LiH₂⁴⁺ as a right-angled triangle, lowest π state: a lower bound from the local energy, built term by term

An electron moves around these fixed nuclei, with positions (x, y, z) in bohr:
  1: charge 3 at (−0.12, −0.17, 0)
  2: charge 1 at (3.48, −0.17, 0)
  3: charge 1 at (−0.12, 4.87, 0)
E is the lowest level that is odd in z. In atomic units, without the constant repulsion between the nuclei, H = −∇²/2 + V, where V is the sum over the nuclei of −(charge)/(distance from the nucleus). The lowest such state is χ = z times a positive function, as it has no nodes beyond those that its symmetry forces. Since ∇²χ = 0, ∇²(χf) = χΔf, where Δf = ∇²f + 2∇χ·∇f/χ.
A variational calculation with many Gaussians gives E ≈ −1.5874 (computed). The task is to prove a lower bound without a basis set.

Terms that are alike share a coefficient, and are written as sums:
  Σ is over all the nuclei
  Σ_A is over nucleus 1
  Σ_B is over nucleus 2
  Σ_C is over nucleus 3
  Σ_K is over the pair (1, 2), 3.6 apart
  Σ_L is over the pair (1, 3), 5.0 apart
  Σ_M is over the pair (2, 3), 6.2 apart
Inside a sum, a is the electron's distance from the first nucleus and b from the second. So |∇a| = 1 and Δa = 4/a, and c = ∇a·∇b is the cosine of the angle between the directions to the two nuclei. Also r² = x² + y² + z².

The local energy of φ = χ exp(−S) is
  W = Hφ/φ = V + ΔS/2 − |∇S|²/2.
For any state ψ of this symmetry, integration by parts gives ⟨ψ|H − W|ψ⟩ = ∫|∇ψ − ψ∇φ/φ|²/2 ≥ 0, so E ≥ inf W (Barta's inequality). Here S must be finite inside the region. It may have cusps, but no kink across a surface, which would add a delta function to W. W is concave in the coefficients of S, so optimizing them is a convex problem with one constraint for each configuration, and only a few constraints are active. Adding a multiple of f to S changes W at the rate Δf/2 − ∇S·∇f. It can raise the best bound by at most its coefficient times the sum of these rates, weighted by the active constraints' Lagrange multipliers. Limits are for ε → 0⁺. Where W diverges, the constraint is that its leading coefficient is not negative, and the rates are those of that coefficient. The rates use the printed coefficients. Multipliers and optimized values are only computed. The multipliers add up to 1, apart from those where W diverges, and negligible ones are left out. “Proved” means that W ≥ the bound was verified for all configurations by interval arithmetic on boxes, with 1/r as a coordinate far away, and with each pole bounded through its coefficient. Proved bounds are rounded down, and the gaps and their percentages come from the bounds and E as printed.

Start with S = α Σ_A(a) + β Σ_B(a) + γ Σ_C(a), a product of orbitals on all the nuclei. W's poles at the nuclei must not be negative, so α ≥ 3/2, β ≥ 1/2 and γ ≥ 1/2. But far away all the ∇a are parallel, so |∇S|² tends to at least 25/4, and the best bound is only −25/8. S needs each cusp only near its own nucleus.

Each new term comes from a scan of simple ones, with additive constants sized from the variational calculation. Every candidate in turn is added, with all the coefficients roughly optimized, and one is picked by how close its bound comes to the computed E, with a penalty for a long formula. The other candidates shown are sampled afterwards, favouring those that gain, but leaving out any that beat it or nearly tie. Pairs of the candidates shown are tried too, though some may be skipped. A pair is kept only if it looks clearly better than those tried that include the term picked and have no tiny coefficient. The search also tries dropping a term that it added earlier, or changing any additive constant in it. These tries are reported only when they are adopted.

Round 1. About 300 candidates are tried for a term δf, including these:
  f = Σ_L(a/(5 + b)), Δf = Σ_L(4/(a(5 + b)) − 4a/(b(5 + b)²) − 2c/(5 + b)² + 2a/(5 + b)³).
  f = ln(Σ(a)), for which, with m for the sum, ∇m = Σ((1)∇a), Δm = Σ(4/a) and Δf = Δm/m − |∇m|²/m².
  f = Σ_A(√(5 + a²)), Δf = Σ_A(5/√(5 + a²) − a²/((5 + a²)√(5 + a²))).
  f = ln(Σ(exp(−0.8a))), for which, with m for the sum, ∇m = Σ((−0.8 exp(−0.8a))∇a), Δm = Σ((0.64 − 3.2/a) exp(−0.8a)) and Δf = Δm/m − |∇m|²/m².
  f = Σ_L((a − b)²/(a + b)²), Δf = Σ_L(8(a − b)/(a(a + b)²) − 8(a − b)/(b(a + b)²) + 4(1 − c)/(a + b)² − 8(a − b)²/(a(a + b)³) − 8(a − b)²/(b(a + b)³) + 12(1 + c)(a − b)²/(a + b)⁴).
With all the coefficients optimized again:
  f | best δ | bound
  Σ_L(a/(5 + b)) | −4.1 | −2.463
  ln(Σ(a)) | 2.3 | −2.809
  Σ_A(√(5 + a²)) | −0.20 | −2.666
  ln(Σ(exp(−0.8a))) | −0.62 | −1.619
  Σ_L((a − b)²/(a + b)²) | −1.0 | −2.333
Keep ln(Σ(exp(−0.8a))), so that S = α Σ_A(a) + β Σ_B(a) + γ Σ_C(a) + δ ln(Σ(exp(−0.8a))).
With δ = −0.62, γ = 0.026, β = 0.04 and α = 1.057, E ≥ −1.62 is proved, which leaves a gap of 0.033 to the computed E.
At the optimum, the active constraints are:
  (1) (−0.03, 0.11, 1.37), 1.4 from nucleus 1: multiplier 0.83
  (2) (−0.3, −1.1, 0), 0.95 from nucleus 1: multiplier 0.15
  (3) (4, −0.2, 0), 0.52 from nucleus 2: multiplier 0.02

Round 2. About 300 candidates are tried for a term ηf, including these:
  f = ln(30 Σ_A(exp(−1.5a)) + Σ_B(exp(−1.5a)) + Σ_C(exp(−1.5a))).
  f = Σ_C(a²/(5 + a)), Δf = Σ_C(10/(5 + a) − 8a/(5 + a)² + 2a²/(5 + a)³).
  f = 1/(2 + r²), Δf = 8r²/(2 + r²)³ − 10/(2 + r²)².
  f = Σ_L((a − b)³), Δf = Σ_L(−12a²/b + 48a + 12b²/a − 48b − 12ac + 12bc).
  f = x²/√(5 + r²), Δf = −9x²/((5 + r²)√(5 + r²)) + 3r²x²/((5 + r²)²√(5 + r²)) + 2/√(5 + r²).
  f = ln(Σ(a)).
  f = Σ_B(a²/(5 + a)), Δf = Σ_B(10/(5 + a) − 8a/(5 + a)² + 2a²/(5 + a)³).
With all the coefficients optimized again:
  f | rates at (1), (2), (3) | weighted sum | best η | bound
  ln(30 Σ_A(exp(−1.5a)) + Σ_B(exp(−1.5a)) + Σ_C(exp(−1.5a))) | 0.12, −0.81, −2.7 | −0.076 | −0.14 | −1.608
  Σ_C(a²/(5 + a)) | 0.202, −0.935, −0.596 | 0.015 | no gain (meaning under about 1% of what is left to gain)
  1/(2 + r²) | 0.071, 0.015, 0.035 | 0.062 | 0.12 | −1.613
  Σ_L((a − b)³) | −31, 130, −12 | −6.5 | no gain
  x²/√(5 + r²) | 0.38, 0.30, −2.1 | 0.32 | 0.0092 | −1.617
  ln(Σ(a)) | −0.0054, −0.11, 0.0013 | −0.021 | −0.31 | −1.614
  Σ_B(a²/(5 + a)) | 0.019, −0.11, 0.55 | 0.010 | no gain
Keep ln(30 Σ_A(exp(−1.5a)) + Σ_B(exp(−1.5a)) + Σ_C(exp(−1.5a))), so that S = α Σ_A(a) + β Σ_B(a) + γ Σ_C(a) + δ ln(Σ(exp(−0.8a))) + η ln(30 Σ_A(exp(−1.5a)) + Σ_B(exp(−1.5a)) + Σ_C(exp(−1.5a))).
With η = −0.2, δ = −0.36, γ = 0.03, β = 0.045 and α = 0.95, E ≥ −1.61 is proved, which leaves a gap of 0.023.
At the optimum, the active constraints are:
  (1) (0.6, 0.8, 1.5), 1.9 from nucleus 1: multiplier 0.63
  (2) (−0.5, −0.94, 0), 0.86 from nucleus 1: multiplier 0.36
  (3) (2.6, 2.5, 0), 2.8 from nucleus 2: multiplier 0.01

Round 3. About 290 candidates are tried for a term ζf, including these:
  f = Σ_L((a − b)⁴), Δf = Σ_L(16(a − b)³/a − 16(a − b)³/b + 24(1 − c)(a − b)²).
  f = Σ_K((a − b)²), Δf = Σ_K(20 − 8a/b − 8b/a − 4c).
  f = Σ_K(ln(a + b)), Δf = Σ_K(4/(a(a + b)) + 4/(b(a + b)) − 2(1 + c)/(a + b)²).
  f = ln(Σ(exp(−3a))), for which, with m for the sum, ∇m = Σ((−3 exp(−3a))∇a), Δm = Σ((9 − 12/a) exp(−3a)) and Δf = Δm/m − |∇m|²/m².
With all the coefficients optimized again:
  f | rates at (1), (2), (3) | weighted sum | best ζ | bound
  Σ_L((a − b)⁴) | 150, −880, 0.41 | −220 | −0.000018 | −1.6060
  Σ_K((a − b)²) | 3.6, −7.1, −0.64 | −0.29 | −0.0014 | −1.6080
  Σ_K(ln(a + b)) | −0.073, −0.016, −0.16 | −0.053 | −0.17 | −1.6014
  ln(Σ(exp(−3a))) | 1.33, −2.23, 1.32 | 0.048 | no gain
Keep Σ_K(ln(a + b)), so that S = α Σ_A(a) + β Σ_B(a) + γ Σ_C(a) + δ ln(Σ(exp(−0.8a))) + η ln(30 Σ_A(exp(−1.5a)) + Σ_B(exp(−1.5a)) + Σ_C(exp(−1.5a))) + ζ Σ_K(ln(a + b)).
With ζ = −0.17, η = −0.2, δ = −0.38, γ = 0.03, β = 0.082 and α = 0.966, E ≥ −1.6021 is proved, which leaves a gap of 0.015.
At the optimum, the active constraints are:
  (1) (0.2, 0.8, 1.9), 2.2 from nucleus 1: multiplier 0.64
  (2) (−0.39, −0.76, 0), 0.65 from nucleus 1: multiplier 0.19
  (3) (0.54, −0.63, 0), 0.80 from nucleus 1: multiplier 0.11
  (4) (2.8, 2.7, 0), 2.9 from nucleus 2: multiplier 0.06

Round 4. About 290 candidates are tried for a term κf, including these:
  f = Σ_L(a/(5 + b)).
  f = ln(Σ_A(exp(−2a)) + Σ_B(exp(−2a)) + 5 Σ_C(exp(−2a))).
  f = ln(0.2 Σ_A(exp(−1.5a)) + Σ_B(exp(−1.5a)) + Σ_C(exp(−1.5a))).
  f = Σ_K(ab/(5 + a + b)), Δf = Σ_K(4a/(b(5 + a + b)) + 4b/(a(5 + a + b)) + 2c/(5 + a + b) − 2a(3 + c)/(5 + a + b)² − 2b(3 + c)/(5 + a + b)² + 4ab(1 + c)/(5 + a + b)³).
  f = Σ_L(a/(0.5 + b)), Δf = Σ_L(4/(a(0.5 + b)) − 4a/(b(0.5 + b)²) − 2c/(0.5 + b)² + 2a/(0.5 + b)³).
With all the coefficients optimized again:
  f | rates at (1), (2), (3), (4) | weighted sum | best κ | bound
  Σ_L(a/(5 + b)) | −0.067, 0.14, 0.099, −0.12 | −0.013 | −0.81 | −1.5965
  ln(Σ_A(exp(−2a)) + Σ_B(exp(−2a)) + 5 Σ_C(exp(−2a))) | 1.26, −3.00, −2.02, 1.44 | 0.10 | 0.0091 | −1.6011
  ln(0.2 Σ_A(exp(−1.5a)) + Σ_B(exp(−1.5a)) + Σ_C(exp(−1.5a))) | 0.99, −2.1, −1.2, 0.76 | 0.15 | 0.039 | −1.5980
  Σ_K(ab/(5 + a + b)) | −0.202, 0.549, 0.329, −0.187 | 0 | no gain
  Σ_L(a/(0.5 + b)) | −0.13, 0.24, 0.17, −0.27 | −0.035 | −0.20 | −1.5978
Keep Σ_L(a/(5 + b)), so that S = α Σ_A(a) + β Σ_B(a) + γ Σ_C(a) + δ ln(Σ(exp(−0.8a))) + η ln(30 Σ_A(exp(−1.5a)) + Σ_B(exp(−1.5a)) + Σ_C(exp(−1.5a))) + ζ Σ_K(ln(a + b)) + κ Σ_L(a/(5 + b)).
With κ = −0.8, ζ = −0.13, η = −0.3, δ = −0.31, γ = 0.025, β = 0.074 and α = 0.936, E ≥ −1.597 is proved, which leaves a gap of 0.0096.
At the optimum, the active constraints are:
  (1) (0.56, 0.21, 1.86), 2.0 from nucleus 1: multiplier 0.88
  (2) (−0.9, −0.3, 0), 0.79 from nucleus 1: multiplier 0.09
  (3) (4.7, 4.1, 0), 4.4 from nucleus 2: multiplier 0.03
  (4) (ε − 0.12, −0.17, 0), on nucleus 1: εW → 2α − 1.49δ − 3η + 0.556ζ + 0.199κ − 3 (to three digits), multiplier 0.2

Round 5. About 290 candidates are tried for a term νf, including these:
  f = ln(Σ(1/(5 + a)⁴)), for which, with m for the sum, ∇m = Σ((−4/(5 + a)⁵)∇a), Δm = Σ(20/(5 + a)⁶ − 16/(a(5 + a)⁵)) and Δf = Δm/m − |∇m|²/m².
  f = Σ_M(b/(5 + a)), Δf = Σ_M(4/(b(5 + a)) − 4b/(a(5 + a)²) − 2c/(5 + a)² + 2b/(5 + a)³).
  f = ln(0.1 Σ_A(exp(−2a)) + Σ_B(exp(−2a)) + Σ_C(exp(−2a))).
  f = Σ_K((a − b)²).
With all the coefficients optimized again:
  f | rates at (1), (2), (3), (4) | weighted sum | best ν | bound
  ln(Σ(1/(5 + a)⁴)) | 0.24, −0.39, 0.38, −1.4 | −0.093 | −0.0051 | −1.5961
  Σ_M(b/(5 + a)) | 0.0031, 0.056, −0.0099, 0 | 0.0075 | 0.047 | −1.5962
  ln(0.1 Σ_A(exp(−2a)) + Σ_B(exp(−2a)) + Σ_C(exp(−2a))) | 1.3, −1.9, 2.3, −4.0 | 0.24 | 0.011 | −1.5944
  Σ_K((a − b)²) | 3.4, −15, −1.2, −14 | −1.2 | −0.0041 | −1.5932
Keep Σ_K((a − b)²), so that S = α Σ_A(a) + β Σ_B(a) + γ Σ_C(a) + δ ln(Σ(exp(−0.8a))) + η ln(30 Σ_A(exp(−1.5a)) + Σ_B(exp(−1.5a)) + Σ_C(exp(−1.5a))) + ζ Σ_K(ln(a + b)) + κ Σ_L(a/(5 + b)) + ν Σ_K((a − b)²).
With ν = −0.004, κ = −1, ζ = −0.11, η = −0.4, δ = −0.21, γ = 0.0236, β = 0.0986 and α = 0.8457, E ≥ −1.5934 is proved, which leaves a gap of 0.0060.
At the optimum, the active constraints are:
  (1) (0.32, 0.35, 1.15), 1.3 from nucleus 1: multiplier 0.55
  (2) (2.8, 2.5, 3.2), 4.2 from nucleus 2: multiplier 0.24
  (3) (−0.41, −0.82, 0), 0.71 from nucleus 1: multiplier 0.21

Round 6. About 290 candidates are tried for a term τf, including these:
  f = ln(Σ(1/(3 + a))), for which, with m for the sum, ∇m = Σ((−1/(3 + a)²)∇a), Δm = Σ(2/(3 + a)³ − 4/(a(3 + a)²)) and Δf = Δm/m − |∇m|²/m².
  f = ln(Σ(1/(5 + a))), for which, with m for the sum, ∇m = Σ((−1/(5 + a)²)∇a), Δm = Σ(2/(5 + a)³ − 4/(a(5 + a)²)) and Δf = Δm/m − |∇m|²/m².
  f = ln(Σ_A(exp(−1.2a)) + 0.03 Σ_B(exp(−1.2a)) + Σ_C(exp(−1.2a))).
  f = ln(0.1 Σ_A(exp(−1.2a)) + Σ_B(exp(−1.2a)) + Σ_C(exp(−1.2a))).
With all the coefficients optimized again:
  f | rates at (1), (2), (3) | weighted sum | best τ | bound
  ln(Σ(1/(3 + a))) | −0.0145, 0.107, −0.0984 | −0.0030 | no gain
  ln(Σ(1/(5 + a))) | −0.0203, 0.0829, −0.0490 | −0.0016 | −0.090 | −1.5931
  ln(Σ_A(exp(−1.2a)) + 0.03 Σ_B(exp(−1.2a)) + Σ_C(exp(−1.2a))) | −0.018, 1.1, −1.5 | −0.061 | −0.056 | −1.5921
  ln(0.1 Σ_A(exp(−1.2a)) + Σ_B(exp(−1.2a)) + Σ_C(exp(−1.2a))) | 0.11, 1.0, −1.0 | 0.091 | 0.029 | −1.5913
Keep ln(0.1 Σ_A(exp(−1.2a)) + Σ_B(exp(−1.2a)) + Σ_C(exp(−1.2a))), so that S = α Σ_A(a) + β Σ_B(a) + γ Σ_C(a) + δ ln(Σ(exp(−0.8a))) + η ln(30 Σ_A(exp(−1.5a)) + Σ_B(exp(−1.5a)) + Σ_C(exp(−1.5a))) + ζ Σ_K(ln(a + b)) + κ Σ_L(a/(5 + b)) + ν Σ_K((a − b)²) + τ ln(0.1 Σ_A(exp(−1.2a)) + Σ_B(exp(−1.2a)) + Σ_C(exp(−1.2a))).
With τ = 0.03, ν = −0.007, κ = −0.98, ζ = −0.128, η = −0.31, δ = −0.25, γ = 0.0227, β = 0.1268 and α = 0.9638, E ≥ −1.5914 is proved, which leaves a gap of 0.0040.

In all, S = 0.9638 Σ_A(a) + 0.1268 Σ_B(a) + 0.0227 Σ_C(a) − 0.25 ln(Σ(exp(−0.8a))) − 0.31 ln(30 Σ_A(exp(−1.5a)) + Σ_B(exp(−1.5a)) + Σ_C(exp(−1.5a))) − 0.128 Σ_K(ln(a + b)) − 0.98 Σ_L(a/(5 + b)) − 0.007 Σ_K((a − b)²) + 0.03 ln(0.1 Σ_A(exp(−1.2a)) + Σ_B(exp(−1.2a)) + Σ_C(exp(−1.2a)))
gives E ≥ −1.5914. The gap is 0.25% of the binding energy, −E.